A correlation in the three-state Potts ferromagnet on the hyperhoneycomb lattice

The infinite hyperhoneycomb lattice has sites A, B, C and D in each cell (x,y,z). The bonds are A–B, A–B(0,−1,0), A–D(0,0,−1), B–C, C–D, C–D(−1,0,0) and their translates, where a bare letter means cell 0. Each site has one of the colours a, b, c, and δᵢⱼ is 1 for equal colours and 0 otherwise. The Boltzmann weight has a factor (5/3)^δᵢⱼ for each bond. Bound ⟨δᵢⱼ⟩ on sites A and B(0,−1,0), averaged over the lattice's symmetries, in any periodic Gibbs state.

Bounds are rounded outwards (lower ones down, upper ones up), and the gaps between them come from the printed numbers.

Averaging over lattice symmetries and permuting the colours keeps a state Gibbs. In a Gibbs state any finite set of free sites has Boltzmann probabilities given its boundary (the Dobrushin–Lanford–Ruelle equations), but the boundary's distribution is unknown. So any quantity's average lies between its least and greatest conditional mean, and terms that average to zero by symmetry may be added to it first. The tables give these conditional means, with one boundary state for each distinct row of means, and in each ⟨X⟩ is the wanted average.

Let site 0 = A be free, with the boundary 1 = B, 2 = B(0,−1,0), 3 = D(0,0,−1). Take X = (δ₀₁ + δ₀₂)/2.
boundary | odds a:b:c | X
aaa | 125:27:27 | 125/179
aab | 25:15:9 | 25/49
aba | 25:15:9 | 20/49
abc | 1:1:1 | 1/3
X is least at abc, so ⟨X⟩ ≥ 1/3. X is greatest at aaa, so ⟨X⟩ ≤ 125/179.

Let sites 0 = B(0,−1,0) and 1 = A be free, with the boundary 2 = A(0,−1,0), 3 = C(0,−1,0), 4 = B, 5 = D(0,0,−1). Take X = δ₀₁ and Y = (δ₀₂ + δ₁₄)/2. By symmetry ⟨X⟩ = ⟨Y⟩.
boundary | X | Y | X − (1/4)(X − Y) | X + (10/19)(X − Y)
aaaa | 0.5526 | 0.6284 | 0.572 | 0.513
aaab | 0.476 | 0.512 | 0.485 | 0.457
aaba | 0.4756 | 0.4732 | 0.475 | 0.477
aabb | 0.4017 | 0.5561 | 0.440 | 0.320
aabc | 275/669 | 310/669 | 1135/2676 | 0.384
abab | 59/125 | 49/125 | 0.452 | 1221/2375
abac | 275/617 | 245/617 | 0.434 | 0.471
abbc | 275/617 | 235/617 | 0.429 | 0.480
abcb | 275/617 | 225/617 | 0.425 | 0.488
X − (1/4)(X − Y) is least at aabc, so ⟨X⟩ ≥ 1135/2676. X + (10/19)(X − Y) is greatest at abab, so ⟨X⟩ ≤ 1221/2375.

Let sites 0 = A, 1 = B and 2 = A(0,1,0) be free, with the boundary 3 = B(0,−1,0), 4 = D(0,0,−1), 5 = C, 6 = B(0,1,0), 7 = D(0,1,−1). Take X = (δ₀₁ + δ₁₂)/2, Y = (δ₀₃ + δ₂₆)/2, V = δ₀₂ and W = (δ₁₃ + δ₁₆)/2. By symmetry ⟨X⟩ = ⟨Y⟩ and ⟨V⟩ = ⟨W⟩.
boundary | X | Y | V | W | X − (1/9)(X − Y) + (1/9)(V − W) | X − (3/28)(X − Y) + (10/23)(V − W)
aaaaa | 0.523 | 0.614 | 0.468 | 0.553 | 0.524 | 0.496
aaaab | 0.4884 | 0.5121 | 0.3863 | 0.5141 | 0.477 | 0.435
aaaba | 0.488 | 0.486 | 0.386 | 0.384 | 0.488 | 0.489
aaabb | 0.456 | 0.582 | 0.310 | 0.382 | 0.462 | 0.438
aaabc | 0.4601 | 0.4865 | 0.3192 | 0.3706 | 0.457 | 0.441
aabaa | 0.446 | 0.577 | 0.440 | 0.357 | 0.470 | 0.496
aabab | 0.450 | 0.474 | 0.370 | 179/559 | 0.458 | 0.474
aabac | 0.436 | 0.477 | 0.368 | 179/551 | 0.445 | 0.459
aabba | 0.4496 | 0.4863 | 0.3699 | 212/559 | 0.453 | 0.449
aabbc | 0.440 | 0.485 | 0.314 | 0.368 | 0.439 | 0.421
aabca | 0.436 | 0.471 | 0.368 | 163/551 | 0.448 | 0.471
aabcb | 0.440 | 0.467 | 0.314 | 0.280 | 0.447 | 0.458
aabcc | 0.4225 | 0.5660 | 0.3033 | 179/603 | 0.439 | 0.441
abaab | 0.468 | 0.410 | 0.375 | 0.475 | 0.450 | 0.418
abaac | 0.464 | 0.410 | 0.352 | 49/103 | 0.444 | 0.404
ababa | 0.468 | 0.390 | 0.375 | 0.380 | 0.459 | 0.457
ababc | 285/637 | 0.391 | 0.345 | 62/169 | 0.439 | 0.432
abaca | 0.4638 | 0.3885 | 0.3521 | 38/103 | 0.454 | 0.448
abacb | 285/637 | 0.388 | 0.345 | 60/169 | 0.440 | 0.437
abbab | 0.4677 | 0.3708 | 0.3747 | 0.2849 | 0.467 | 0.4964
abbac | 285/637 | 0.37495 | 0.34477 | 49/169 | 0.445 | 0.463
abbca | 285/637 | 0.3725 | 0.3448 | 47/169 | 0.446 | 0.468
abbcb | 0.464 | 0.367 | 0.352 | 27/103 | 0.463 | 0.493
abcab | 275/629 | 0.3773 | 0.3653 | 0.2936 | 0.4385 | 0.462
X − (1/9)(X − Y) + (1/9)(V − W) is least at abcab, so ⟨X⟩ ≥ 0.4385. X − (3/28)(X − Y) + (10/23)(V − W) is greatest at abbab, so ⟨X⟩ ≤ 0.4964.

Let sites 0 = B(0,−1,0), 1 = C(0,−1,0) and 2 = A be free, with the boundary 3 = A(0,−1,0), 4 = D(0,−1,0), 5 = D(−1,−1,0), 6 = B, 7 = D(0,0,−1). Take X = δ₀₂, Y = δ₁₂, V = δ₆₇ and W = (δ₀₄ + δ₀₅)/2. By symmetry ⟨Y⟩ = ⟨V⟩ and ⟨W⟩ = ⟨Y⟩.
boundary | X | Y | V | W | X − (1/92)(Y − V) + (3/53)(W − Y) | X + (1/31)(Y − V) − (9/44)(W − Y)
aaaaa | 0.5229 | 0.4681 | 1 | 0.5527 | 0.533 | 0.488
aaaab | 0.469 | 0.386 | 0 | 0.514 | 0.472 | 0.455
aaabb | 0.419 | 0.310 | 1 | 0.478 | 0.436 | 0.362
aaabc | 0.425 | 0.319 | 0 | 0.482 | 0.431 | 0.402
aabaa | 0.5077 | 0.3863 | 1 | 0.3837 | 0.514 | 0.488
aabab | 0.468 | 0.375 | 0 | 0.380 | 0.464 | 0.479
aabac | 0.464 | 0.352 | 0 | 38/103 | 0.461 | 0.472
aabbb | 275/637 | 0.370 | 1 | 212/559 | 0.439 | 0.409
aabbc | 275/637 | 0.345 | 0 | 62/169 | 0.4292 | 0.438
aabcc | 0.422 | 0.314 | 1 | 0.352 | 0.432 | 0.392
abbaa | 0.494 | 0.310 | 1 | 0.287 | 0.500 | 0.476
abbab | 0.4675 | 0.3699 | 0 | 179/559 | 0.461 | 0.4896
abbac | 0.4579 | 0.3142 | 0 | 0.2955 | 0.453 | 0.472
abbbb | 0.4463 | 0.4397 | 1 | 0.3573 | 0.448 | 0.445
abbbc | 0.438 | 0.368 | 0 | 179/551 | 0.432 | 0.459
abbcc | 0.4225 | 0.3033 | 1 | 179/603 | 0.430 | 0.401
abcaa | 0.4953 | 0.3192 | 1 | 0.2588 | 0.499 | 0.486
abcab | 295/637 | 0.345 | 0 | 47/169 | 0.456 | 0.488
abcbb | 0.4335 | 0.3682 | 1 | 163/551 | 0.436 | 0.428
abcbc | 275/629 | 0.3653 | 0 | 0.2936 | 0.42917 | 0.464
X − (1/92)(Y − V) + (3/53)(W − Y) is least at abcbc, so ⟨X⟩ ≥ 0.4291. X + (1/31)(Y − V) − (9/44)(W − Y) is greatest at abbab, so ⟨X⟩ ≤ 0.4896.

Using every such identity gives a linear program for the boundary states' probabilities. Each row below adds one set of free sites, which replaces any that it contains. Gaps are relative to |⟨δᵢⱼ⟩ − 1/3|, the distance from random states, which is 0.125 at the last row's midpoint.
region added | unknowns | ⟨δᵢⱼ⟩ ≥ | ⟨δᵢⱼ⟩ ≤ | gap | time
each single site | 4 | 0.333 | 0.699 | 293% | <0.01 s
B(0,−1,0), A | 10 | 0.424 | 0.514 | 72% | <0.01 s
D(0,0,−1), A | 16 | 0.424 | 0.514 | 72% | 0.01 s
A, B, A(0,1,0) | 31 | 0.438 | 0.491 | 42% | 0.02 s
B(0,−1,0), C(0,−1,0), A | 53 | 0.445 | 0.474 | 23% | 0.04 s
B(0,−1,0), A, B, A(0,1,0) | 98 | 0.447 | 0.469 | 18% | 0.09 s
A, B, A(0,1,0), B(0,1,0), A(0,2,0) | 224 | 0.447 | 0.469 | 18% | 0.8 s

In row 6, the range is [0.429, 0.502] from one region and its own symmetries alone, the same with identities between single sites and [0.447, 0.469] with those between pairs. With the weight (5/3)^(δᵢⱼ) changed to w^(δᵢⱼ), row 6 gives [0.374, 0.376] at w = 6/5, [0.398, 0.403] at w = 4/3, [0.517, 0.653] at w = 5/2 and [0.569, 0.888] at w = 4.